Random springs in a harmonic honeycomb lattice: the zero-point energy

Atoms of mass 1 (A) and 3 (B) on an infinite honeycomb lattice with alternating A and B atoms move in two dimensions. A spring along the unit vector d costs ½K(d·(x_i − x_j))², with K = 3 to first neighbours (3/2 springs per atom) and K = 1 to second neighbours (3 springs per atom). Independently, with probability 1/2, each spring has its stiffness multiplied by 1/9.
Bound the quantum ground-state energy per atom, e, with ħ = 1.

Bounds and ranges, including those in percent, are rounded outwards (lower ends down, upper ends up). Gaps and other percentages come from the printed bounds.

Let ξ = 1 or 1/9 be the factor on a spring's stiffness, so that ξ_k = ⟨ξᵏ⟩ = 5/9, 41/81, 365/729, 3281/6561. With D the force-constant matrix in mass-weighted coordinates, e = ½ tr √D per atom. This is 2.0476 to 2.0480 if every ξ = 1, and 0.6825 to 0.6827 if every ξ = 1/9. It is jointly concave in the ξ's and, as a trace norm, jointly convex in their square roots. By Jensen's inequality, the uniform crystal with ξ = 5/9 gives e ≤ 1.527, and that with ξ = 4/9 = ⟨√ξ⟩² gives e ≥ 1.365. The latter is also the energy of two pure domains, up to rounding.

At most μ₀ = 2 modes per atom can have ω > 0. The moments μ_k = tr Dᵏ per atom are sums over closed walks on the springs. Staying on one has the weight K(1/m_i + 1/m_j), and stepping to another at the same atom ±K/m times the cosine of their angle. Using one spring j times brings a factor ξ_j:
μ₁ = 10ξ₁ = 50/9
μ₂ = (92/3)ξ₂ + (265/6)ξ₁² = 4723/162
μ₃ = (976/9)ξ₃ + (1174/3)ξ₁ξ₂ + 130ξ₁³ = 1224500/6561
μ₄ = (11024/27)ξ₄ + (47408/27)ξ₁ξ₃ + (58843/72)ξ₂² + (29531/12)ξ₁²ξ₂ + (3092/27)ξ₁⁴ ≈ 1297.346

Now 2e sums ω over the modes, and μ_k sums ω²ᵏ. By Hölder's inequality, e ≤ ½√(μ₀μ₁) ≤ 1.667 and e ≥ ½√(μ₁³/μ₂) ≥ 1.212. Polynomials that are nonnegative for ω ≥ 0 and have no odd power beyond ω, summed over the modes, do better:
(ω − 1)²(ω − 2.5)²(ω² + 7ω + 14.75) = ω⁶ − 17ω⁴ + 138.1875ω² − 214.375ω + 92.1875 ≥ 0, so 428.75e ≤ 92.1875μ₀ + 138.1875μ₁ − 17μ₂ + μ₃, or e ≤ 1.500.
ω(ω − 1.5)²(ω − 2.5)²(316ω³ + 2528ω² + 7201ω + 7680) = 316ω⁸ − 5597ω⁶ + 36387.25ω⁴ − 129135.9375ω² + 108000ω ≥ 0, so 216000e ≥ 129135.9375μ₁ − 36387.25μ₂ + 5597μ₃ − 316μ₄, or e ≥ 1.348.

Such polynomials with n double roots need the moments up to μ_2n, and the best roots are Gauss nodes. The moments are exact, from an expansion in the fluctuations of ξ with the listed number of terms.
n | μ_2n/μ_(2n−1) | terms | e ≥ | e ≤ | gap/upper bound | seconds from n − 1 to n
2 | 6.95 | 2462 | 1.363 | 1.499 | 9.1% | 0.008
3 | 7.52 | 38830 | 1.413 | 1.476 | 4.3% | 0.07
4 | 7.87 | 572642 | 1.431 | 1.467 | 2.5% | 2
In all, 1.431 ≤ e ≤ 1.467.

The random mixture lies 4.8% to 7.5% above two pure domains. At other probabilities, with n = 3 or the domains for the lower bound:
probability | μ₁ | μ₂ | e ≥ | e ≤ | excess over domains
0.1 | 82/9 | 64.302 | 1.911 (domains) | 1.953 | at most 2.2%
0.25 | 70/9 | 24209/486 | 1.736 | 1.786 | 1.7% to 4.7%
0.75 | 10/3 | 2083/162 | 1.043 | 1.117 | 1.8% to 9.2%
0.9 | 2 | 1397/270 | 0.819 (domains) | 0.875 | at most 6.9%